The best order of 8 unequal parallel dipoles on a ring

8 classical particles move on a circle of radius 1: 2 of kind A (moment q = 1), 1 of kind B (moment q = 2), 1 of kind C (moment q = 3), 2 of kind D (moment q = 6) and 2 of kind E (moment q = 9). A pair at chord distance r adds qq′/r³. Find the order in the ground state, and enclose its energy E₀.

Bounds, including the cost of other orders, are rounded outwards (lower ones down, upper ones up), and the closest rival's energy down and its slack up. Percentages come from the printed bounds.

Clusters first. Each pair is best off diametrically opposite, which gives AA 1 × 0.125, AB 2 × 0.25, AC 2 × 0.375, AD 4 × 0.75, AE 4 × 1.125, BC 1 × 0.75, BD 2 × 1.5, BE 2 × 2.25, CD 2 × 2.25, CE 2 × 3.375, DD 1 × 4.5, DE 4 × 6.75, EE 1 × 10.125. So E₀ ≥ 70. The sum of a triple's three such pair energies has the minimum (certified as below) AAB 0.943 (×1), AAC 1.286 (×1), AAD 2.255 (×2), AAE 3.181 (×2), ABC 2.027 (×2), ABD 3.503 (×4), ABE 4.909 (×4), ACD 4.675 (×4), ACE 6.537 (×4), ADD 7.991 (×2), ADE 11.163 (×8), AEE 15.601 (×2), BCD 6.659 (×2), BCE 9.156 (×2), BDD 10.881 (×1), BDE 14.856 (×4), BEE 20.233 (×1), CDD 13.529 (×1), CDE 18.242 (×4), CEE 24.481 (×1), DDE 27.509 (×2), DEE 36.079 (×2). Each pair lies in 6 triples, and dividing the total by 6 gives E₀ ≥ 98.74. The 70 clusters of 4, divided by 15, give 132.33. The 56 clusters of 5, divided by 20, give 172.64.

In a fixed cyclic order a pair's angle θ stays between 0 and 2π, and with r = 2 sin(θ/2) its energy has a second derivative of at least (3/32)qq′. Under shifts δ with Σqδ = 0, the pairs' Taylor terms ½ × (3/32)qq′(δ − δ′)² add up to (111/64)Σqδ², as Σq = 37. So trial angles with net torques G (per radian) bound their whole order by E ≥ E_trial − Σ (16/111)G²/q. Take ADCDBEAE at 0, 39.1, 87.25, 135.39, 179.86, 228.99, 272.89, 316.79 degrees. For each later particle, a row gives the distance, the pair energy and the torque on that particle, each calculated from the angles.
A₁ | 0.669, 20.01563, 84.549 | 1.38, 1.14184, 1.797 | 1.85, 0.94708, 0.583 | 2, 0.25, 0.0005 | 1.82, 1.4929, −1.02 | 1.378, 0.38208, −0.603 | 0.736, 22.53622, −85.358
D₂ | 0.816, 33.14506, 111.275 | 1.49, 10.89007, 14.634 | 1.884, 1.79482, 0.96 | 1.993, 6.82594, −0.886 | 1.784, 1.05732, −0.804 | 1.316, 23.68271, −40.643
C₃ | 0.816, 33.16449, 111.367 | 1.446, 1.98425, 2.844 | 1.89, 4.00207, 2.082 | 1.998, 0.37637, −0.028 | 1.816, 4.50838, −3.12
D₄ | 0.757, 27.68319, 101.576 | 1.458, 17.42518, 24.545 | 1.864, 0.92641, 0.54 | 2, 6.75151, −0.124
B₅ | 0.831, 31.31578, 102.765 | 1.451, 0.65453, 0.931 | 1.86, 2.79552, 1.655
E₆ | 0.748, 21.53991, 80.171 | 1.387, 30.36967, 47.338
A₇ | 0.748, 21.53991, 80.171
particle | G | slack
A₁ | 0.0515 | 0.00038
D₂ | 0.013 | 4.1×10⁻⁶
C₃ | −0.073 | 0.00026
D₄ | 0.047 | 5.3×10⁻⁵
B₅ | 0.0295 | 6.3×10⁻⁵
E₆ | −0.023 | 8.5×10⁻⁶
A₇ | 0.036 | 0.00019
E₈ | −0.081 | 0.00011
The rows' pair energies sum to 46.76575 + 77.39592 + 44.03556 + 52.78629 + 34.76583 + 51.90958 + 21.53991. The minimum for ADCDBEAE is therefore in [329.1977, 329.1989].

trial for ADCDBEAE | lower | upper | gap/E₀
equal spacing | −186 | 337 | 159%
equilibrium rounded to 5° | −179 | 333 | 156%
equilibrium rounded to 1° | 325.4 | 329.3 | 1.2%
equilibrium rounded to 0.1° | 329.127 | 329.200 | 0.022%
Measured from the final upper bound, the cluster bounds leave 79%, 70%, 60% and 48%.

The closest rival, ADCDAEBE, taken at 0, 39.09, 87.24, 135.38, 174.47, 217.68, 267.24, 316.8, has the torques 0.033, 0.021, −0.092, 0.091, 0.047, −0.062, −0.001, −0.037, so it can't go below its energy less its slack, 329.306 − 0.002 = 329.304. Certifying all 318 orders (up to rotation and reflection) at their equilibria, in interval arithmetic, took 0.7 s. The table has the lowest 14 and the highest two.
rank | order | spacings, each to the nearest degree | E, at least
1 | ADCDBEAE | 39, 48, 48, 44, 49, 44, 44, 43 | 329.1988
2 | ADCDAEBE | 39, 48, 48, 39, 43, 50, 50, 43 | 329.306
3 | ADBEADCE | 39, 44, 49, 43, 39, 48, 53, 43 | 329.386
4 | ADBECDAE | 39, 44, 49, 53, 48, 39, 43, 43 | 329.389
5 | ADAEBDCE | 39, 39, 43, 49, 44, 48, 53, 43 | 329.390
6 | ADBDCEAE | 39, 44, 44, 48, 53, 44, 44, 43 | 329.707
7 | ADBEAECD | 39, 44, 49, 44, 44, 53, 48, 39 | 330.062
8 | ADADCEBE | 39, 39, 39, 48, 53, 50, 50, 43 | 330.163
9 | ADBDAECE | 39, 44, 44, 39, 43, 54, 54, 43 | 330.192
10 | ADADBECE | 39, 38, 38, 44, 49, 54, 54, 43 | 330.55
11 | ADDAEBCE | 39, 56, 39, 43, 49, 37, 53, 43 | 331.08
12 | ADDCBEAE | 39, 56, 48, 37, 49, 44, 44, 43 | 331.09
13 | ACDDBEAE | 32, 48, 56, 45, 49, 44, 44, 42 | 331.45
14 | ACEADDBE | 33, 53, 43, 39, 56, 44, 49, 42 | 331.47
317 | AABCDEED | 24, 28, 36, 47, 61, 68, 61, 36 | 353.73
318 | AABDEEDC | 23, 28, 42, 61, 68, 61, 47, 30 | 355.26
The first equilibrium's energy is at most 329.1989. So 329.1988 ≤ E₀ ≤ 329.1989, and the ground state is ADCDBEAE. Any inequivalent order costs at least 0.10 more, about 0.030% of E₀.